The band edge of a layered potential

(a) A particle on the line has H = −d²/dx² + V (ħ²/2m = 1). V is periodic, and each period has layers of widths w = (1, 1/2, 1/2) and heights h = (0, 2, 8). Enclose the bottom E₀ of the spectrum.
(b) As in (a), with h = (0, 4, 8).

Bounds are rounded outwards (lower ones down, upper ones up), the free gap is rounded down, and the rank-one test's sum is rounded up. Percentages come from the rounded numbers as printed.

(a) The bottom belongs to a periodic function, and H ≥ V + W′ − W² for any W. The mean of V is μ = (1 + 4)/2 = 5/2, an upper bound. With W′ = μ − V, W passes the interfaces at 0, 5/2, 11/4, 0 plus a constant, so centring it gives E₀ ≥ 5/2 − (11/8)² = 39/64 > 0.609.

On one period −d²/dx² ≥ Δ(1 − |1⟩⟨1|), with Δ ≤ 4π²/(Σw)², the free gap, and |1⟩ the normalized constant. By Cauchy–Schwarz, H ≥ E if E < Δ and Σw/(h + Δ − E) ≤ Σw/Δ. Here π² > 19/2 = Δ, and E = 5/3 passes the rank-one test: 6/47 + 3/59 + 3/95 ≤ 0.21009 ≤ 4/19. So E₀ ≥ 5/3 > 1.666.

For an upper bound let g be periodic with mean zero and g″ = V − μ, so that ∫Vg = −∫g′². At depth t in each layer, the first-order correction is
  g = −3/16 + 13t/8 − 5t²/4: ∫g′² = 127/192, ∫g² = 49/768
  g = 3/16 − 7t/8 − t²/4: ∫g′² = 193/384, ∫g² = 181/15360
  g = −5/16 − 9t/8 + 11t²/4: ∫g′² = 133/384, ∫g² = 1051/15360
In all ∫g′² = 145/96, ∫g² = 553/3840 and ∫(V − μ)g² = 27/128. So 1 + (3/4)g gives E₀ ≤ 5/2 + (−725/512 + 243/2048)/(2 + 1659/20480) < 1.877.

So 1.666 ≤ E₀ ≤ 1.877, a gap of 33% of the depth below V's mean (0.634). Numerically (uncertified) E₀ ≈ 1.8659. On the same scale the lower bounds 0.609 and 1.666 miss it by 198% and 32%, and the upper bounds 2.500 and 1.877 by 100% and 1.8%.

(b) The mean of V is μ = (2 + 4)/2 = 3, an upper bound. With W′ = μ − V, W passes the interfaces at 0, 3, 5/2, 0 plus a constant, so centring it gives E₀ ≥ 3 − (3/2)² = 3/4 = 0.75.

Here π² > 19/2 = Δ, and E = 41/20 passes the rank-one test: 20/149 + 10/229 + 10/309 ≤ 0.21026 ≤ 4/19. So E₀ ≥ 41/20 = 2.05.

At depth t in each layer, the first-order correction is
  g = −1/8 + 7t/4 − 3t²/2: ∫g′² = 13/16, ∫g² = 77/960
  g = 1/8 − 5t/4 + t²/2: ∫g′² = 49/96, ∫g² = 27/1280
  g = −3/8 − 3t/4 + 5t²/2: ∫g′² = 37/96, ∫g² = 17/256
In all ∫g′² = 41/24, ∫g² = 161/960 and ∫(V − μ)g² = 9/80. So 1 + (4/5)g gives E₀ ≤ 3 + (−41/25 + 9/125)/(2 + 161/1500) = 7131/3161 < 2.256.

So 2.050 ≤ E₀ ≤ 2.256, a gap of 27% of the depth below V's mean (0.757). Numerically (uncertified) E₀ ≈ 2.2434. On the same scale the lower bounds 0.750 and 2.050 miss it by 197% and 26%, and the upper bounds 3.000 and 2.256 by 100% and 1.7%.